The one-dimensional soft-Coulomb model of [He–He–H–H–H]³⁺

Four electrons on a continuous line repel by w(r) = 1/√(r² + 2.25), in atomic units. Fixed nuclei of charges 2, 2, 1, 1 and 1 at x = −3, −1.5, 0, 1.5 and 3 attract each with v(x) = −2/√((x + 3)² + 2.25) − 2/√((x + 1.5)² + 2.25) − 1/√(x² + 2.25) − 1/√((x − 1.5)² + 2.25) − 1/√((x − 3)² + 2.25). E is the lowest singlet, and E′ the lowest triplet. Nuclear repulsion is not included.

Bounds, including those on v, orbital energies and Onsager's cost, are rounded outwards (lower ones down, upper ones up). Gaps and the percentage recovered come from the printed numbers.

Cutting the line at ±11 with Neumann conditions can only lower E, and v ≥ −0.695 outside. With one, two, three or four electrons out there, their repulsion dropped and the rest bounded as below, the energy is at least −7.304 − 0.695 = −7.999, −5.491 − 2 × 0.695 = −6.881, −3.001 − 3 × 0.695 = −5.086 or −4 × 0.695 = −2.780. So a lower bound for |x| < 11 holds on the whole line, up to −7.999.

At the nuclei, v(−3) = −4/3 − 2/√4.5 − 1/√11.25 − 1/√22.5 − 1/√38.25 = −2.947, v(−1.5) = −2/√4.5 − 4/3 − 1/√4.5 − 1/√11.25 − 1/√22.5 = −3.257, v(0) = −2/√11.25 − 2/√4.5 − 2/3 − 1/√4.5 − 1/√11.25 = −2.975, v(1.5) = −2/√22.5 − 2/√11.25 − 1/√4.5 − 2/3 − 1/√4.5 = −2.627 and v(3) = −2/√38.25 − 2/√22.5 − 1/√11.25 − 1/√4.5 − 2/3 = −2.181. Inside the cuts, orbitals 1 to 4 have energies of at least −3.001, −2.561, −2.189, −1.830. Dropping w gives E ≥ −2 × 3.001 − 2 × 2.561 = −11.124.

Onsager: w is positive definite, so the four electrons with countercharges 1.1, 1, 0.8, 0.7 and 0.3 at −3, −1.5, 0, 1.5 and 3 have energy ≥ 0, self-terms included. In place of their repulsion, v becomes −0.9/√((x + 3)² + 2.25) − 1/√((x + 1.5)² + 2.25) − 0.2/√(x² + 2.25) − 0.3/√((x − 1.5)² + 2.25) − 0.7/√((x − 3)² + 2.25), at a cost of ½(4 + 1.1² + 1² + 0.8² + 0.7² + 0.3²)w(0) + 2.67w(1.5) + 1.82w(3) + 1.07w(4.5) + 0.33w(6) ≤ 4.557. The new levels inside the cuts give E ≥ −2 × 1.247 − 2 × 0.984 − 4.557 = −9.019, recovering 88% of w's effect (about 2.40).

A preliminary trial state gives E ≤ −8.72. Bazley's inequality w ≥ P[P(w + c)⁻¹P]⁻¹P − c holds for any projection P and shift c > 0. If P keeps the orbital products with energy under the cutoff −8.72 + 6c, all others stay at or above −8.72, and a finite matrix gives the bound. Projected singly, the pairs in the orbitals (1,1,2,2), even or odd under exchange, would trade means for harmonic means:
pair | number | ⟨w⟩ | 1/⟨1/(w + 0.02)⟩ − 0.02
(1,1) even | 1 | 0.528 | 0.496
(1,2) odd | 3 | 0.435 − 0.069 ≈ 0.366 | 0.338
(1,2) even | 1 | 0.435 + 0.069 ≈ 0.504 | 0.461
(2,2) even | 1 | 0.427 | 0.359
First order is about −11.124 + 0.528 + 3 × 0.366 + 0.504 + 0.427 ≈ −8.567. The cutoff −8.6 keeps 60 singlets and gives −8.726. The best trial state's main configurations in the first eight orbitals have these uncertified weights.
orbitals | energy | in that matrix's lowest state | in the best trial state
(1,1,2,2) | −2 × 3.001 − 2 × 2.561 = −11.124 | 0.7614 | 0.7586
(1,1,2,4) | −2 × 3.001 − 2.561 − 1.830 = −10.393 | 0.0979 | 0.0991
(1,1,2,3) | −2 × 3.001 − 2.561 − 2.189 = −10.752 | 0.0680 | 0.0683
(1,2,2,3) | −3.001 − 2 × 2.561 − 2.189 = −10.312 | 0.0566 | 0.0568
(1,1,3,3) | −2 × 3.001 − 2 × 2.189 = −10.380 | 0.0081 | 0.0083
(1,2,3,3) | −3.001 − 2.561 − 2 × 2.189 = −9.940 | 0.0023 | 0.0025
(1,2,3,4) | −3.001 − 2.561 − 2.189 − 1.830 = −9.581 | 0.0010 | 0.0010
all others | – | 0.0047 | 0.0054

Rayleigh–Ritz with walls at ±11 gives upper bounds, and gaps are relative to w's effect, 2.40.
c | cutoff | Neumann states | lower | upper | gap | time
0.02 | −8.6 | 60 | −8.7252 | −8.7201 | 0.21% | 60 ms
0.15 | −7.82 | 152 | −8.7222 | −8.7206 | 0.067% | 80 ms
0.3 | −6.92 | 376 | −8.72130 | −8.72079 | 0.021% | 0.17 s
0.5 | −5.72 | 1019 | −8.72100 | −8.72084 | 0.0067% | 0.65 s
At the fixed cutoff −6.92, c = 0.015 gives −8.72173, c = 0.15 gives −8.72146, c = 0.3 gives −8.72130 and c = 0.33 gives only the omitted states' −6.92 − 6 × 0.33 = −8.9. Altogether −8.72100 ≤ E ≤ −8.72084.

The same method encloses the other state.
state | bound without w (inside the cuts) | main orbitals and weight | lower | upper | minus E
lowest triplet | −10.752 | (1,1,2,3), 80% | −8.51769 | −8.51750 | [0.20315, 0.20350]

Moving the five nuclei gives:
spacings | nuclear repulsion | that plus E | E′ − E
0.5, 0.5, 0.5, 0.5 | 8w(0.5) + 5w(1) + 4w(1.5) + 2w(2) = 10.5188 | [−0.17309, −0.17271] | [0.44042, 0.44122]
1, 1, 1, 1 | 8w(1) + 5w(2) + 4w(3) + 2w(4) = 8.0983 | [−1.60715, −1.60692] | [0.33149, 0.33264]
1.5, 1.5, 1.5, 1.5 | 8w(1.5) + 5w(3) + 4w(4.5) + 2w(6) = 6.428603 | [−2.29240, −2.29223] | [0.20315, 0.20350]
2, 2, 2, 2 | 8w(2) + 5w(4) + 4w(6) + 2w(8) = 5.2629 | [−2.62815, −2.62777] | [0.10710, 0.10844]
3, 3, 3, 3 | 8w(3) + 5w(6) + 4w(9) + 2w(12) = 3.7974 | [−2.87219, −2.87136] | [0.02042, 0.02296]
The total falls at each step outwards.